Casimir inequalities for a spin-(½, 3/2, 3/2) Heisenberg strip with three sites and one pentagon per cell

Each cell n ∈ ℤ has spins aₙ, bₙ and cₙ of lengths ½, 3/2 and 3/2 (ħ = 1), and

H = Σₙ [2 aₙ·bₙ + aₙ·cₙ + cₙ·aₙ₊₁ + bₙ·bₙ₊₁].

Bound the ground-state energy per cell, e, in exact rationals by adding angular momenta.

Bounds and percentage ranges are rounded outwards (lower ends down, upper ends up), but a fraction's decimal after ≈ is rounded to the nearest. The gap and percentages come from the printed bounds.

Averaged over n, let x = ⟨aₙ·bₙ⟩, y = ⟨aₙ·cₙ + cₙ·aₙ₊₁⟩/2 and z = ⟨bₙ·bₙ₊₁⟩, so that e = 2x + 2y + z. A block here is two groups of spins, with one coupling inside each and one between them. The pairs in a group of total length A add up to [A(A + 1) − Σs(s + 1)]/2, and groups of lengths A ≥ B have a scalar product in [−B(A + 1), AB]. A block's lowest level, averaged over its images under the lattice's symmetries, is a linear inequality on the means, and a linear program combines these.

Single bonds give x ≥ −5/4, y ≥ −5/4 and z ≥ −15/4, so e ≥ −5/2 − 5/2 − 15/4 = −35/4 = −8.75.

Blocks of three spins:
- a₁·(b₁ + c₁) ≥ −½×(3 + 1), so x + y ≥ −2 (the last optimum had −5/2).
- b₂·(b₁ + b₃) ≥ −3/2×(3 + 1), so z ≥ −3 (was −15/4).
Then e = 2(x + y) + z ≥ −4 − 3 = −7. An optimal point is x = −5/4, y = −3/4, z = −3.

Blocks of four spins:
- a₂·(c₁ + b₂ + c₂) ≥ −½×(9/2 + 1), so x + 2y ≥ −11/4.
- b₂·(b₁ + a₂ + b₃) ≥ −3/2×(7/2 + 1), so x + 2z ≥ −27/4 (was −29/4).
Then e = (x + y) + (1/2)(x + 2y) + (1/2)(x + 2z) ≥ −2 − 11/8 − 27/8 = −27/4 = −6.75. An optimal point is x = −5/4, y = −3/4, z = −11/4. Such blocks of five or six gain nothing in x, y and z alone.

Bring in the uncoupled p = ⟨bₙ·cₙ + cₙ·bₙ₊₁⟩/2, which must cancel in the end:
- With b₁ + c₁ of length 0, 1, 2 or 3, 6 a₁·(b₁ + c₁) + b₁·c₁ is at least 0 − 15/4 = −15/4, −6 − 11/4 = −35/4, −9 − 3/4 = −39/4 or −12 + 9/4 = −39/4, so 6x + 6y + p ≥ −39/4.
- With b₁ + b₂ of length 0, 1, 2 or 3, −2 c₁·(b₁ + b₂) + 3 b₁·b₂ is at least 0 − 45/4 = −45/4, −3 − 33/4 = −45/4, −6 − 9/4 = −33/4 or −9 + 27/4 = −9/4, so 3z − 4p ≥ −45/4.
Then e = (1/3)(6x + 6y + p) + (3/4)z + (1/12)(3z − 4p) ≥ −13/4 − 9/4 − 15/16 = −103/16 = −6.4375. An optimal point is x = −23/32, y = −1, z = −3, p = 9/16.

Bring in the uncoupled q = ⟨aₙ·bₙ₊₁ + bₙ·aₙ₊₁⟩/2, r = ⟨aₙ·aₙ₊₁⟩ and t = ⟨bₙ·bₙ₊₂⟩, which must cancel in the end:
- With b₁ + b₂ and c₁ + a₂ of lengths (0, 1), (0, 2), (1, 1), (1, 2), (2, 1), (2, 2), (3, 1) or (3, 2), −2 (b₁ + b₂)·(c₁ + a₂) + 2 b₁·b₂ + c₁·a₂ is at least −35/4, −27/4, −35/4, −35/4, −27/4, −35/4, −11/4 or −27/4, so −2x + y + 2z − 4p − 2q ≥ −35/4.
- Of the 12 choices of length for a₁ + c₁ + a₂ and b₁ + b₂, −8 (b₁ + b₂)·(a₁ + c₁ + a₂) + 9 (a₁·c₁ + a₁·a₂ + c₁·a₂) + 4 b₁·b₂ is least at (½, 0), (½, 1) and (5/2, 3), the first giving 0 − 81/4 − 15 = −141/4, so −16x + 18y + 4z − 16p − 16q + 9r ≥ −141/4.
- With b₁ + a₂ + b₃ of length ½, 3/2, 5/2 or 7/2, 7 b₂·(b₁ + a₂ + b₃) + 3 (b₁·a₂ + b₁·b₃ + a₂·b₃) is at least −35/4 − 45/4 = −20, −105/4 − 27/4 = −33, −147/4 + 3/4 = −36 or −189/4 + 45/4 = −36, so 7x + 14z + 6q + 3t ≥ −36.
- With a₁ + b₁ of length 1 or 2, −4 a₂·(a₁ + b₁) + a₁·b₁ is at least −2 − 5/4 = −13/4 or −4 + 3/4 = −13/4, so x − 4q − 4r ≥ −13/4.
- With a₁ + a₂ of length 0 or 1, 2 c₁·(a₁ + a₂) + 5 a₁·a₂ is at least 0 − 15/4 = −15/4 or −5 + 5/4 = −15/4, so 4y + 5r ≥ −15/4.
- b₁·b₃ ≤ 3/2×3/2, so t ≤ 9/4.
Then e = (497/14554)(−2x + y + 2z − 4p − 2q) + (277/29108)(−16x + 18y + 4z − 16p − 16q + 9r) + (2102/7277)(6x + 6y + p) + (929/14554)(7x + 14z + 6q + 3t) + (591/14554)(x − 4q − 4r) + (447/29108)(4y + 5r) − (2787/14554)t ≥ −17395/58216 − 39057/116432 − 40989/14554 − 16722/7277 − 7683/58216 − 6705/116432 − 25083/58216 = −185387/29108 ≈ −6.3689.

All two-group blocks of up to six among seven consecutive spins (ordered a₁, b₁, c₁, a₂, …), with 13 unknowns, give e ≥ −6.1977 from 12 inequalities, a separate certificate that is not printed. The uncoupled p, q, r and t were picked with hindsight, by trying subsets of the means in this program's certificate.

From above, take products of blocks in which two groups at full length are coupled to their least total spin. The projection theorem gives the moments, and a bond between blocks has their product. Periods of 1, 2 and 3 cells were searched.
- Single spins, repeated every two cells: point a₁, b₂, c₂ up and b₁, c₁, a₂ down. Then x = −3/4, y = (2×3/4 − 2×3/4)/4 = 0 and z = −9/4, so e ≤ −15/4 = −3.75.
- Pairs, repeated every two cells: couple b₂ with a₂ to total spin 1, pointing up, so that ⟨a₂·b₂⟩ = −5/4, ⟨bᶻ₂⟩ = 5/4 and ⟨aᶻ₂⟩ = −1/4; point a₁ up and b₁, c₁, c₂ down. Then x = (−3/4 − 5/4)/2 = −1, y = (2×3/8 − 2×3/4)/4 = −3/16 and z = −15/8, so e ≤ −17/4 = −4.25.
- Up to five spins, repeated every two cells: couple b₁ with a₁ to total spin 1, pointing up, so that ⟨a₁·b₁⟩ = −5/4, ⟨bᶻ₁⟩ = 5/4 and ⟨aᶻ₁⟩ = −1/4; couple c₁ + b₂ + c₂ (spin 9/2) with a₂ to total spin 4, pointing down, so that, for example, ⟨c₁·a₂⟩ = −11/12, ⟨cᶻ₁⟩ = −22/15 and ⟨aᶻ₂⟩ = 2/5. Then x = (−5/4 − 11/12)/2 = −13/12, y = (−2×11/12 + 2×11/30)/4 = −11/40 and z = −11/6, so e ≤ −91/20 = −4.55.

Numerically, locally translation-invariant density matrices on 7 spins certify e ≥ −5.730 (1 s for the best cluster tried), and a matrix-product state of bond dimension 32 certifies e ≤ −5.507 (1 s). The gap between the rational bounds −6.1977 (from all two-group blocks) and −91/20 is 1.65, about 30% of |e| ≈ 5.507. By the numerical bounds, the rational lower bound's own error is 28 to 42% of that gap.

The matrix-product state has x = −0.7870, y = −0.6738, z = −2.5863, p = 0.2596, q = 0.3933, r = 0.0166 and t = 1.8205 (uncertified). Its excess over −185387/29108, which includes its own error, is the sum of each inequality's slack times its multiplier:

inequality | slack | multiplier | product
−2x + y + 2z − 4p − 2q ≥ −35/4 | 2.6526 | 497/14554 | 0.0906
−16x + 18y + 4z − 16p − 16q + 9r ≥ −141/4 | 15.0714 | 277/29108 | 0.1434
6x + 6y + p ≥ −39/4 | 1.2448 | 2102/7277 | 0.3596
7x + 14z + 6q + 3t ≥ −36 | 2.1041 | 929/14554 | 0.1343
x − 4q − 4r ≥ −13/4 | 0.8234 | 591/14554 | 0.0334
4y + 5r ≥ −15/4 | 1.1378 | 447/29108 | 0.0175
t ≤ 9/4 | 0.4295 | 2787/14554 | 0.0822

These products, from the rounded means, add up to 0.8610.

With coupling J on the y and z bonds, e = 2x + 2Jy + Jz. Keep to coupled pairs. Other blocks then matter too:
- a₂·(c₁ + c₂) ≥ −½×(3 + 1), so y ≥ −1.

J | optimal x, y, z | e ≥
0 to 4/3 | −5/4, −3/4, −11/4 | −5/2 − (17/4)J
4/3 to 8 | −3/4, −1, −3 | −3/2 − 5J